Ground-state bootstrap of coupled anharmonic modes

On the whole of ℝ³, with ħ = 1, H = ½(p_x² + p_y² + p_z²) + V and
  V = −0.5x² + x⁴ + 0.5y² + y⁴ + 0.1z⁴ + 0.5x²yz + 0.25y²z.
Bound the ground energy E₀ on both sides.

Bounds, including derived ones, are rounded outwards (lower ones down, upper ones up). Widths, growth factors and percentages come from the printed numbers, and keep two significant digits.

The ground state is invariant under x → −x. The partial derivatives of V are
  V_x = 4x³ + xyz − x
  V_y = 0.5x²z + 4y³ + 0.5yz + y
  V_z = 0.5x²y + 0.4z³ + 0.25y²
Stationarity, ⟨[H, O]⟩ = 0, gives
  O = xp_x: ⟨p_x²⟩ = 4⟨x⁴⟩ + ⟨x²yz⟩ − ⟨x²⟩
  O = yp_y: ⟨p_y²⟩ = 0.5⟨x²yz⟩ + 4⟨y⁴⟩ + 0.5⟨y²z⟩ + ⟨y²⟩
  O = zp_z: ⟨p_z²⟩ = 0.5⟨x²yz⟩ + 0.4⟨z⁴⟩ + 0.25⟨y²z⟩
  O = p_y: 0.5⟨x²z⟩ + 4⟨y³⟩ + 0.5⟨yz⟩ + ⟨y⟩ = 0
  O = p_z: 0.5⟨x²y⟩ + 0.4⟨z³⟩ + 0.25⟨y²⟩ = 0
So E₀ = ⟨ε⟩, with ε = 3x⁴ + 1.5x²yz + 3y⁴ + 0.3z⁴ + 0.625y²z − x² + y².

Every state has ⟨O†O⟩ ≥ 0, and the ground state also has ⟨O†[H, O]⟩ ≥ 0, as O cannot lower its energy. For O = ∂_x + W, with a polynomial W, these are ⟨P⟩ ≥ 0 and ⟨N⟩ ≥ 0, where
  P = xV_x + W² − W_x, N = ½V_xx − 2WV_x + 0.5|∇W|², and likewise in the other variables.

From below:
  O = ∂_x + x: P₁ = 4x⁴ + x²yz − 1
  O = ∂_y + 1.5y + 0.1z: P₂ = 0.5x²yz + 4y⁴ + 0.5y²z + 3.25y² + 0.3yz + 0.01z² − 1.5
  O = ∂_z − 0.1 + 0.1y + 0.6z + 0.5y² − 0.1z²: P₃ = 0.5x²yz + 0.25y⁴ − 0.1y²z² + 0.41z⁴ + 0.1y³ + 0.85y²z − 0.02yz² − 0.12z³ − 0.09y² + 0.12yz + 0.38z² − 0.02y + 0.08z − 0.59
  ε − 0.5P₁ − 0.5P₂ − 0.5P₃ = x⁴ + 0.5x²yz + 0.875y⁴ + 0.05y²z² + 0.095z⁴ − 0.05y³ − 0.05y²z + 0.01yz² + 0.06z³ − x² − 0.58y² − 0.21yz − 0.195z² + 0.01y − 0.04z + 1.545
This equals 1.03 + vᵀGv, where the positive pivots of G's Gaussian elimination show that it is a sum of squares:
  v = (z², yz, y², x², z, y, 1), G = [0.095, 0, −0.016, 0, 0.03, 0.005, −0.11; 0, 0.082, 0, 0.25, 0, 0.008, −0.12; −0.016, 0, 0.875, 0, −0.033, −0.025, −0.3; 0, 0.25, 0, 1, 0, 0, −0.5; 0.03, 0, −0.033, 0, 0.025, 0.015, −0.02; 0.005, 0.008, −0.025, 0, 0.015, 0.02, 0.005; −0.11, −0.12, −0.3, −0.5, −0.02, 0.005, 0.515], pivots ≈ 0.095, 0.082, 0.87, 0.24, 0.015, 0.0049, 0.015
Hence E₀ ≥ 1.03.

From above:
  O = ∂_x + 2.8x: N₄ = −22.4x⁴ − 5.6x²yz + 11.6x² + 0.5yz + 3.42
  O = ∂_y + 2.7y − 0.1z: N₅ = −2.7x²yz + 0.1x²z² − 21.6y⁴ + 0.8y³z − 2.7y²z + 0.1yz² + 0.6y² + 0.2yz + 0.25z + 4.15
  O = ∂_z − 0.1y + 1.4z: N₆ = 0.1x²y² − 1.4x²yz + 0.08yz³ − 1.12z⁴ + 0.05y³ − 0.7y²z + 0.6z² + 0.985
  −ε − 0.17N₄ − 0.19N₅ − 0.34N₆ + 0.02V_y − 0.03V_z = 0.808x⁴ − 0.034x²y² + 0.441x²yz − 0.019x²z² + 1.104y⁴ − 0.152y³z − 0.0272yz³ + 0.0808z⁴ − 0.015x²y + 0.01x²z + 0.063y³ + 0.126y²z − 0.019yz² − 0.012z³ − 0.972x² − 1.1215y² − 0.113yz − 0.204z² + 0.02y − 0.0475z − 1.7048
This equals −2.56 + vᵀGv:
  v = (z², yz, y², x², z, y, 1), G = [0.0808, −0.0136, −0.0385, −0.0095, −0.006, −0.0111, −0.106; −0.0136, 0.077, −0.076, 0.2205, 0.0016, 0.0049, −0.0656; −0.0385, −0.076, 1.104, −0.017, 0.0581, 0.0315, −0.57; −0.0095, 0.2205, −0.017, 0.808, 0.005, −0.0075, −0.486; −0.006, 0.0016, 0.0581, 0.005, 0.008, 0.0091, −0.02375; −0.0111, 0.0049, 0.0315, −0.0075, 0.0091, 0.0185, 0.01; −0.106, −0.0656, −0.57, −0.486, −0.02375, 0.01, 0.8552], pivots ≈ 0.081, 0.075, 0.99, 0.12, 0.0036, 0.0052, 0.032
Hence E₀ ≤ 2.56.

Give weight 1 to x, y and z and weight 2 to each momentum. Both conditions, for all O up to a total weight, and stationarity, for products of two such O, form a semidefinite program in the moments. Its least and greatest ⟨H⟩ bound E₀, and its duals are checked exactly. The width between the bounds is relative to the zero-point energy, E₀ − min V ≈ 1.68.

constraints | free moments | lower | upper | width | seconds
⟨V⟩ with position moments only | 21 | −0.0627 | none | — | 0.02
weight 2, without ⟨O†[H, O]⟩ ≥ 0 | 18 | 1.09 | none | — | 0.04
weight 2 (13 operators) | 28 | 1.09 | 2.48 | 0.83 | 0.06
weight 3 (32 operators) | 78 | 1.6152 | 1.694 | 0.047 | 0.4
weight 4 (71 operators) | 149 | 1.621696 | 1.6234 | 0.0010 | 5
weight 5 (140 operators) | 297 | 1.62174122 | 1.6217464 | 3.1×10⁻⁶ | 57

Trial states give E₀ ≤ 1.6254 (Hartree product) and E₀ ≤ 1.62174159 (24 oscillator states a variable). The bootstrap's upper bound passes the first at weight 4.

With constraints left out at weight 3, each bound's distance from the opposite end of the best interval, [1.62174122, 1.62174159], grows by the factor in brackets:

restriction | lower | upper
no O above weight 2 mixes variables | 1.565 (×8.7) | 1.711 (×1.2)
no O above weight 2 mixes three variables | 1.6129 (×1.4) | 1.696 (×1.0)
⟨O†O⟩ only without momenta | 0.39 (×190) | 2.40 (×11)
⟨O†O⟩ only to weight 2 | 1.09 (×81) | 2.48 (×12)

The same constraints bound other means. The further columns are uncertified.

mean of | certified at weight 3 | a loose optimum at weight 2, without ⟨O†[H, O]⟩ ≥ 0 | Hartree product state
y | [−0.004, 0.017] | 0.011 | 0.0044
z | [−0.135, −0.076] | −0.081 | −0.10
x² | [0.306, 0.345] | 0.51 | 0.33
y² | [0.252, 0.265] | 0.34 | 0.26
z² | [0.603, 0.659] | 0.92 | 0.63
x²y² | [0.077, 0.103] | 0.17 | 0.085
yz | [−0.033, −0.009] | −0.076 | −0.00044
x²z² | [0.186, 0.256] | 0.47 | 0.21
x⁴ | [0.279, 0.306] | 0.28 | 0.28

The covariance of x² and y² is in [−0.015, 0.026], which leaves its sign open. O = x + 0.01xy − 0.13x³ + 0.01xy² has zero mean, ⟨O[H, O]⟩ ≤ 0.4044 and ⟨O²⟩ ≥ 0.2389, so E₁ − E₀ ≤ 1.693 (diagonalization gives 0.796). A Gaussian with variances 0.31, 0.25 and 0.59, centred at (0, 0, −0.09), gives E₀ ≤ 1.6626, above the best upper bound by 2.4% of the zero-point energy.